From DQG towards DQG+T1+T2, one inequality at a time: NO²⁺ at 2.1 Å, (5e, 6o)

The bond is stretched from 1.07 to 2.1 Å. H is the Coulomb Hamiltonian of 5 electrons in the 6 natural orbitals of a ²B₂ CASSCF/def2-SVP solution, with 4 inner orbitals (4 a₁) kept full. This finite model is defined by its integrals in double precision, and its lower bounds say nothing about the continuum.

Orbitals (C2v labels; main atomic weights; outer means beyond the valence shells):
1 (a₁): σ; O 2p 52%, N 2p 45%
2 (b₁): π; O 2p 50%, N 2p 49%
3 (b₂): O 2pπ
4 (b₁): π*; N 2p 51%, O 2p 48%
5 (a₁): σ*; N 2p 53%, O 2p 46%
6 (b₂): outer O pπ

The determinant Φ with occupations |221000⟩ and unpaired spins up lies at −127.3246 hartree. E is H's lowest doublet eigenvalue, in millihartree (mEh) from there, and −E will be called the correlation energy. Starting from the DQG lower bound, how much does each short violated inequality of type T1 or T2 buy?

Energy bounds are rounded outwards (lower ones down, upper ones up). The gaps and percentages that follow come from the printed numbers.

⟨H⟩ is linear in the one- and two-electron density matrices (the moments), so its minimum under conditions that every state obeys is a lower bound, here certified in interval arithmetic. The minimizing moments are called the optimum. With annihilators a, occupations n = a†a and their total N, ⟨B†B⟩ ≥ 0 for any linear combination B of monomials aa (D), a†a† (Q) or a†a (G). For aaa (T1) or a†aa (T2), the three-electron terms cancel in ⟨B†B + BB†⟩ ≥ 0. With S_z = S = 1/2, the sum rules are ⟨X(N↑ − 3)⟩ = ⟨X(N↓ − 2)⟩ = ⟨XS₊⟩ = 0 for X = 1 or a†a.

Full CI (54 ²B₂ functions) gives a state Ψ with the leading weights |221000⟩ 0.239, |201200⟩ 0.175, |211100⟩ 0.133, |111110⟩ 0.127, |021020⟩ 0.084, |001220⟩ 0.071 and occupations 1.342, 1.091, 1.000, 0.909, 0.658, 0.000. With such a weight, Φ may lie well above the Hartree–Fock determinant, which would make relative gaps look smaller. Ψ proves E ≤ −522.4472 and is numerically exact, so a lower bound's gap to that is its own slack. DQG gives E ≥ −527.30, a gap of 0.93% of the correlation energy, and DQG+T1+T2 gives E ≥ −522.6285 (0.035%, in 1.6 s). Each step below finds a few monomials that expose a violation in the last optimum, imposes the condition on all their combinations (a small block of its matrix), and minimizes again. Progress is given as a share of the way from DQG to DQG+T1+T2. Moments are uncertified, and those of the DQG optimum include the occupations 1.385, 1.108, 1.002, 0.890, 0.614, 0.001.

Step 1. The optimum violates T1 on orbitals 1 [σ], 2 [π], 4 [π*] and 5 [σ*]. Take B₁ = a₄↑a₁↓a₁↑ and B₂ = a₅↑a₂↓a₁↑ (braces are anticommutators).
rounded mean of | Ψ | DQG
{B₁†, B₁} = n₁↑n₁↓n₄↑ + (1−n₁↑)(1−n₁↓)(1−n₄↑) = 1 − n₁↑ − n₁↓ − n₄↑ + n₁↑n₁↓ + n₁↑n₄↑ + n₁↓n₄↑ | 0.377 | 0.419
{B₂†, B₂} = n₁↑n₂↓n₅↑ + (1−n₁↑)(1−n₂↓)(1−n₅↑) | 0.129 | 0.042
{B₁†, B₂} = [n₁↑ + (1−n₁↑)]a†₁↓a†₄↑a₅↑a₂↓ = a†₁↓a†₄↑a₅↑a₂↓ | −0.208 | −0.173
In the last column the cross term's size exceeds the Cauchy–Schwarz limit √(0.419×0.042) = 0.133. For B = B₁ + 2B₂, ⟨B†B + BB†⟩ = 0.419 + 4×0.042 − 4×0.173 = −0.105, against 0.061 in Ψ. Then E ≥ −527.23, up by 0.07, and 1.5% of the way.

Step 2. The optimum violates T2 on orbitals 1 [σ], 2 [π], 4 [π*] and 5 [σ*]. Take B₁ = a†₅↓a₄↓a₄↑ and B₂ = a†₁↓a₄↓a₂↑.
rounded mean of | Ψ | after step 1
{B₁†, B₁} = n₄↑n₄↓(1−n₅↓) + (1−n₄↑)(1−n₄↓)n₅↓ = n₅↓ + n₄↑n₄↓ − n₄↑n₅↓ − n₄↓n₅↓ | 0.315 | 0.348
{B₂†, B₂} = (1−n₁↓)n₂↑n₄↓ + n₁↓(1−n₂↑)(1−n₄↓) | 0.048 | 0.003
{B₁†, B₂} = [n₄↓ + (1−n₄↓)]a†₁↓a†₄↑a₅↓a₂↑ = a†₁↓a†₄↑a₅↓a₂↑ | 0.090 | 0.094
In the last column the cross term's size exceeds the Cauchy–Schwarz limit √(0.348×0.003) = 0.032. For B = B₁ − 3B₂, ⟨B†B + BB†⟩ = 0.348 + 9×0.003 − 6×0.094 = −0.189, against 0.207 in Ψ. Then E ≥ −527.18, up by 0.05, and 2.6% of the way.

Step 3. The optimum violates T2 on orbitals 1 [σ], 2 [π], 4 [π*] and 5 [σ*]. Take B₁ = a†₄↓a₅↓a₅↑ and B₂ = a†₂↓a₅↓a₁↑.
rounded mean of | Ψ | after step 2
{B₁†, B₁} = (1−n₄↓)n₅↑n₅↓ + n₄↓(1−n₅↑)(1−n₅↓) = n₄↓ − n₄↓n₅↑ − n₄↓n₅↓ + n₅↑n₅↓ | 0.323 | 0.407
{B₂†, B₂} = n₁↑(1−n₂↓)n₅↓ + (1−n₁↑)n₂↓(1−n₅↓) | 0.037 | 0.007
{B₁†, B₂} = [n₅↓ + (1−n₅↓)]a†₂↓a†₅↑a₄↓a₁↑ = a†₂↓a†₅↑a₄↓a₁↑ | 0.090 | 0.103
In the last column the cross term's size exceeds the Cauchy–Schwarz limit √(0.407×0.007) = 0.053. For B = B₁ − 3B₂, ⟨B†B + BB†⟩ = 0.407 + 9×0.007 − 6×0.103 = −0.148, against 0.116 in Ψ. Then E ≥ −527.14, up by 0.04, and 3.4% of the way.

Step 4. The optimum violates T1 on orbitals 1 [σ], 3 [O 2pπ] and 5 [σ*]. Take B₁ = a₃↓a₁↓a₁↑ and B₂ = a₅↓a₃↑a₁↓.
rounded mean of | Ψ | after step 3
{B₁†, B₁} = n₁↑n₁↓n₃↓ + (1−n₁↑)(1−n₁↓)(1−n₃↓) = 1 − n₁↑ − n₁↓ − n₃↓ + n₁↑n₁↓ + n₁↑n₃↓ + n₁↓n₃↓ | 0.260 | 0.291
{B₂†, B₂} = n₁↓n₃↑n₅↓ + (1−n₁↓)(1−n₃↑)(1−n₅↓) | 0.124 | 0.040
{B₁†, B₂} = −[n₁↓ + (1−n₁↓)]a†₁↑a†₃↓a₅↓a₃↑ = −a†₁↑a†₃↓a₅↓a₃↑ | 0.174 | 0.135
In the last column the cross term's size exceeds the Cauchy–Schwarz limit √(0.291×0.040) = 0.108. For B = B₁ − 2B₂, ⟨B†B + BB†⟩ = 0.291 + 4×0.040 − 4×0.135 = −0.089, against 0.060 in Ψ. Then E ≥ −527.12, up by 0.02, and 3.9% of the way.

Step 5. The optimum violates T2 on orbitals 1 [σ], 2 [π], 4 [π*] and 5 [σ*]. Take B₁ = a†₂↑a₅↓a₅↑ and B₂ = a†₄↓a₅↓a₁↓.
rounded mean of | Ψ | after step 4
{B₁†, B₁} = (1−n₂↑)n₅↑n₅↓ + n₂↑(1−n₅↑)(1−n₅↓) = n₂↑ − n₂↑n₅↑ − n₂↑n₅↓ + n₅↑n₅↓ | 0.430 | 0.507
{B₂†, B₂} = n₁↓(1−n₄↓)n₅↓ + (1−n₁↓)n₄↓(1−n₅↓) | 0.120 | 0.035
{B₁†, B₂} = [n₅↓ + (1−n₅↓)]a†₄↓a†₅↑a₂↑a₁↓ = a†₄↓a†₅↑a₂↑a₁↓ | −0.211 | −0.167
In the last column the cross term's size exceeds the Cauchy–Schwarz limit √(0.507×0.035) = 0.133. For B = B₁ + 3B₂, ⟨B†B + BB†⟩ = 0.507 + 9×0.035 − 6×0.167 = −0.180, against 0.244 in Ψ. Then E ≥ −527.08, up by 0.04, and 4.7% of the way.

Step 6. The optimum violates T1 on orbitals 1 [σ], 3 [O 2pπ] and 5 [σ*]. Take B₁ = a₅↓a₅↑a₃↓ and B₂ = a₅↑a₃↓a₁↓.
rounded mean of | Ψ | after step 5
{B₁†, B₁} = n₃↓n₅↑n₅↓ + (1−n₃↓)(1−n₅↑)(1−n₅↓) = 1 − n₃↓ − n₅↑ − n₅↓ + n₃↓n₅↑ + n₃↓n₅↓ + n₅↑n₅↓ | 0.492 | 0.578
{B₂†, B₂} = n₁↓n₃↓n₅↑ + (1−n₁↓)(1−n₃↓)(1−n₅↑) | 0.042 | 0.014
{B₁†, B₂} = [n₃↓n₅↑ − (1−n₃↓)(1−n₅↑)]a†₅↓a₁↓ = −(1 − n₃↓ − n₅↑)a†₅↓a₁↓ | 0.122 | 0.126
In the last column the cross term's size exceeds the Cauchy–Schwarz limit √(0.578×0.014) = 0.090. For B = B₁ − 4B₂, ⟨B†B + BB†⟩ = 0.578 + 16×0.014 − 8×0.126 = −0.206, against 0.188 in Ψ. Then E ≥ −527.06, up by 0.02, and 5.1% of the way.

Step 7. The optimum violates T1 on orbitals 1 [σ] and 3 [O 2pπ]. For B = a₃↓a₃↑a₁↑, {B†, B} = n₁↑n₃↑n₃↓ + (1−n₁↑)(1−n₃↑)(1−n₃↓) = 1 − n₁↑ − n₃↑ − n₃↓ + n₁↑n₃↑ + n₁↑n₃↓ + n₃↑n₃↓ has the rounded mean 0.000 in Ψ, but −0.010 in that optimum. Then E ≥ −526.98, up by 0.08, and 6.9% of the way.

Step 8. The optimum violates T1 on orbitals 1 [σ], 2 [π], 4 [π*] and 5 [σ*]. Take B₁ = a₄↓a₁↓a₁↑ and B₂ = a₅↓a₂↓a₁↑.
rounded mean of | Ψ | after step 7
{B₁†, B₁} = n₁↑n₁↓n₄↓ + (1−n₁↑)(1−n₁↓)(1−n₄↓) = 1 − n₁↑ − n₁↓ − n₄↓ + n₁↑n₁↓ + n₁↑n₄↓ + n₁↓n₄↓ | 0.323 | 0.399
{B₂†, B₂} = n₁↑n₂↓n₅↓ + (1−n₁↑)(1−n₂↓)(1−n₅↓) | 0.046 | 0.031
{B₁†, B₂} = [n₁↑ + (1−n₁↑)]a†₁↓a†₄↓a₅↓a₂↓ = a†₁↓a†₄↓a₅↓a₂↓ | −0.104 | −0.135
In the last column the cross term's size exceeds the Cauchy–Schwarz limit √(0.399×0.031) = 0.111. For B = B₁ + 3B₂, ⟨B†B + BB†⟩ = 0.399 + 9×0.031 − 6×0.135 = −0.132, against 0.113 in Ψ. Then E ≥ −526.92, up by 0.06, and 8.1% of the way.

Some later steps, taken in the same way:
step | type | the block's lowest eigenvalue | E ≥ | of the way | gap over −E
10 | T2 | −0.019 | −526.66 | 14% | 0.81%
15 | T1 | −0.011 | −526.28 | 22% | 0.73%
20 | T2 | −0.0071 | −526.07 | 26% | 0.69%
30 | T1 | −0.0073 | −525.70 | 34% | 0.62%
40 | T1 | −0.0082 | −525.40 | 41% | 0.57%

At step 10, withdrawing the block of step 1, 2, 3, 4, 5, 6, 7 or 8 would cost 0.06, under 0.01, 0.01, 0.04, 0.01, under 0.01, 0.12 or 0.02 mEh. After step 40, the whole matrices still have an eigenvalue of −0.027 in T1 and −0.029 in T2.